Entropy of a five-state model with exclusions up to second neighbours on the square lattice

Each site of the infinite square lattice is in one of the states a, b, c, d, e. Horizontal, vertical and diagonal neighbours must form one of the pairs aa, ab, ac, ad, be, ce, ee, in either order. All allowed configurations have weight 1. Bound κ = lim Z^(1/N), where Z sums these weights on a rectangle of N sites with free boundaries. The entropy per site is ln κ.

Bounds are rounded outwards (lower ones down, upper ones up), and the gaps between them come from the printed numbers.

Let λₙ and μₙ be the growth factors of Z per row on an open strip and on a cylinder, with rows of n sites. Building Z column by column instead uses a matrix S that is symmetric, because the weights are mirror symmetric. Rayleigh's principle for S, with half of a strip as trial vector, gives κ^(n−m) ≥ λₙ/λₘ for odd m < n, and tr Sⁿ gives κⁿ ≤ μₙ for even n (Calkin–Wilf).

Each growth factor is the top eigenvalue of a transfer matrix T. Rows equivalent under spatial symmetry or exchanging b with c form one class, as do those joined by a slash, which continue alike. Entry (i, j) sums the weights of all rows of class j that can follow one of class i. Rows that are forbidden, or that nothing can follow, are left out.

Strip of 1, on a, b, d, e: T = [1 2 1 0; 1 0 0 1; 1 0 0 0; 0 2 0 1] has the characteristic factor x⁴ − 2x³ − 4x² + 5x + 2, so λ₁ ≈ 2.6935.
Strip of 2, on aa, ab/ad, be, ee: T = [1 6 0 0; 1 0 0 0; 0 0 0 1; 0 0 4 1], so λ₂ = 3. Closing it changes nothing, so μ₂ = λ₂.
Strip of 3, on aaa, aab/aad, aba/ada/bab/bac/bad/dad, beb/bec/ebe, bee, eee: T = [1 6 12 0 0 0; 1 3 0 0 0 0; 1 0 0 0 0 0; 0 0 0 0 0 1; 0 0 0 0 2 1; 0 0 0 6 4 1] has the characteristic factor x³ − 4x² − 15x + 36, so λ₃ ≈ 5.5350.
Cylinder of 3, on aaa, aab/aad, bee, eee: T = [1 9 0 0; 1 0 0 0; 0 0 0 1; 0 0 6 1] has the characteristic factor x² − x − 9, so μ₃ = (1 + √37)/2 ≈ 3.5414.
Strip of 4, on aaaa, aaab/aaad, aaba/aada, abab/abac/abad/adab/adad/baab/baac/baad/daad, bebe/bece/beeb/beec, beee, ebee, eeee: T = [1 6 6 27 0 0 0 0; 1 3 3 0 0 0 0 0; 1 3 0 0 0 0 0 0; 1 0 0 0 0 0 0 0; 0 0 0 0 0 0 0 1; 0 0 0 0 0 2 2 1; 0 0 0 0 0 2 0 1; 0 0 0 0 12 4 4 1] has the characteristic factor x⁴ − 4x³ − 45x² + 72x + 243, so λ₄ ≈ 8.0204.
Cylinder of 4, on aaaa, aaab/aaad, abab/abac/abad/adad, bebe/bece, beee, eeee: T = [1 12 18 0 0 0; 1 3 0 0 0 0; 1 0 0 0 0 0; 0 0 0 0 0 1; 0 0 0 0 2 1; 0 0 0 8 8 1] has the characteristic factor x³ − 4x² − 27x + 54, so μ₄ ≈ 6.8022.

Each eigenvalue lies between a Rayleigh quotient and the largest ratio (Tv)ᵢ/vᵢ of a positive vector (Collatz–Wielandt), and what follows uses those enclosures unrounded, or the exact values. The table takes the best m, and gives the least gap so far in ln κ over the entropy, Δ ≈ 0.46 per site. The time at n = 5 includes finding μ₅.
n | m | κ ≥ | κ ≤ | gap/Δ | time
2 | 1 | 1.1137 | 1.7321 | 96% | <0.01 s
3 | 1 | 1.4334 | – | 41% | <0.01 s
4 | 3 | 1.4490 | 1.6150 | 24% | <0.01 s
5 | 3 | 1.5687 | – | 6.3% | 0.03 s
6 | 3 | 1.5528 | 1.5957 | 3.7% | 0.2 s
7 | 5 | 1.5787 | – | 2.3% | 0.4 s
8 | 5 | 1.5713 | 1.5910 | 1.7% | 12 s

Parity matters here: λ₃/λ₂ = 1.845 exceeds κ and μ₃^(1/3) = 1.524 is below κ. The trial vector may also weight the states a, b, c, d, e along each side of the strip: (3, 1, 1, 1, 0) lifts √(λ₃/λ₁) from 1.4334 to 1.5856, and (1, 0, 0, 1, 1) lifts √(λ₅/λ₃) from 1.5687 to 1.5887.

Altogether 1.5887 ≤ κ ≤ 1.5910, so 0.4629 ≤ ln κ ≤ 0.4644. With activities exp(∓0.2) for state a, μ₈ gives κ ≤ 1.4882 and κ ≤ 1.8791. By convexity, with κ ≥ 1.5887, its share ρ of the sites obeys 0.32 ≤ ρ ≤ 0.84.